Barta's bound for the Heisenberg model on a 14-site fragment of the simple cubic lattice

For 14 spins 1/2, H = Σ Sᵢ·Sⱼ over 22 bonds: 1–2, 1–6, 2–3, 2–7, 3–9, 4–5, 4–6, 5–7, 5–10, 6–7, 6–8, 6–11, 7–9, 7–12, 8–9, 8–13, 9–14, 10–12, 11–12, 11–13, 12–14, 13–14. Bound the lowest energy E with total Sᶻ = 1, and the step from E to the lowest energy with Sᶻ = 2.

Bounds are rounded outwards (lower ones down, upper ones up) unless marked “about”. Errors and the step's range come from the printed bounds.

Rotating the sublattice {2,5,6,9,12,13} by π about z (Marshall) makes every exchange element −1/2, so E ≥ min Hψ/ψ for any ψ > 0 on the 3003 configurations with 6 spins down. By Lieb–Mattis the ground state has spin (8 − 6)/2 = 1, so E is its energy. If a counts antiparallel bonds, ψ = 1 has Hψ/ψ = 5.5 − a. As a is at most 22 and averages 22×2×6×8/(14×13) = 1056/91, −16.5 ≤ E ≤ −6.104.

Take ψ = tᵃ with t = 1.25. Exchanging an antiparallel bond's spins adds −½t^(the change in a) to the diagonal energy. The worst configuration at each a:
a | configurations | down spins of the worst | Hψ/ψ
22 | 1 | {2,5,6,9,12,13} | −5.5 − ½(4t⁻³ + 5t⁻⁴ + 6t⁻⁵ + 4t⁻⁶ + 2t⁻⁷ + t⁻⁸) ≥ −9.349
19 | 4 | {2,4,6,9,12,13} | −4 − ½(t³ + t⁻² + 3t⁻³ + 8t⁻⁴ + 6t⁻⁵) ≥ −8.687
18 | 11 | {2,5,6,8,9,12} | −3.5 − ½(t⁴ + t⁻¹ + 2t⁻² + 8t⁻³ + t⁻⁴ + t⁻⁵ + 3t⁻⁶ + t⁻⁷) ≥ −8.676
17 | 34 | {2,5,6,9,11,14} | −3 − ½(2t + 2 + 2t⁻¹ + 2t⁻² + 6t⁻³ + 3t⁻⁴) ≥ −8.841
16 | 63 | {2,6,7,9,10,13} | −2.5 − ½(t³ + t² + 1 + 5t⁻¹ + 4t⁻² + 2t⁻³ + 2t⁻⁴) ≥ −8.960
15 | 134 | {2,5,6,7,9,13} | −2 − ½(t⁷ + t + 4t⁻¹ + 4t⁻² + 3t⁻³ + 2t⁻⁴) ≥ −9.067
14 | 287 | {2,5,7,9,12,13} | −1.5 − ½(t⁸ + 2t + 4t⁻¹ + 4t⁻² + 2t⁻³ + t⁻⁴) ≥ −9.328
13 | 436 | {2,5,7,9,11,13} | −1 − ½(t⁴ + t³ + t² + 4t + 2 + 3t⁻¹ + t⁻²) ≥ −8.999
12 | 542 | {2,5,6,7,8,13} | −0.5 − ½(t⁵ + 2t³ + t² + 2t + 2 + 4t⁻¹) ≥ −8.611
11 | 572 | {2,5,7,8,9,13} | −½(t⁵ + 2t⁴ + t² + 4t + 2 + t⁻¹) ≥ −8.649
10 | 457 | {2,5,7,9,12,14} | 0.5 − ½(t⁸ + t⁴ + 2t³ + 2t + 2 + 2t⁻¹) ≥ −8.705
9 | 274 | {3,5,7,9,12,14} | 1 − ½(t⁶ + t⁵ + t⁴ + t³ + t² + 2t + 1 + t⁻¹) ≥ −7.562
8 | 130 | {4…9} | 1.5 − ½(t⁵ + 3t⁴ + 3t³ + t²) ≥ −7.399
7 | 50 | {2,3,7,9,12,14} | 2 − ½(t⁶ + t⁵ + 2t⁴ + 2t³ + t²) ≥ −6.610
6 | 8 | {1,4,6,8,11,13} | 2.5 − ½(t⁸ + 2t⁵ + t⁴ + 2t³) ≥ −6.706
So E ≥ −9.349. Raising t worsens the row a = 14, and lowering it a = 22. Numerically, those values of a hold 11% and 23% of the true state's weight.

For comparison, H is the sum of the stars of 3, 4 and 5 bonds around {2,5,6,9,12,13}, with the minima −(3 + 2)/4, −(4 + 2)/4 and −(5 + 2)/4, so E ≥ −3×1.25 − 2×1.5 − 1.75 = −8.5.

The eigenvector certifies −7.98991 ≤ E ≤ −7.98990. Barta's and Rayleigh's bounds, each optimized, with parameters counted after symmetry and errors relative to that upper end:
  tᵃ (1 parameter): −9.339 (17%) and −7.567 (5.3%)
  a factor per bond and site (20 parameters): −8.528 (6.7%) and −7.805 (2.3%)
  + pairs at distance 2 (40 parameters, 0.3 s): −8.392 (5.0%) and −7.891 (1.2%)
  + all pairs (50 parameters, 0.3 s): −8.340 (4.4%) and −7.904 (1.1%)
Rayleigh's best t is about 1.359, and at its unrounded value Barta's bound is about −12.6.

With 5 spins down, such functions give [−7.365, −6.932]. So by them alone the step lies between −7.365 + 7.904 = 0.539 and −6.932 + 8.34 = 1.408. That sector's eigenvector certifies [−6.96397, −6.96396], and the two eigenvectors narrow the difference to [1.02593, 1.02595].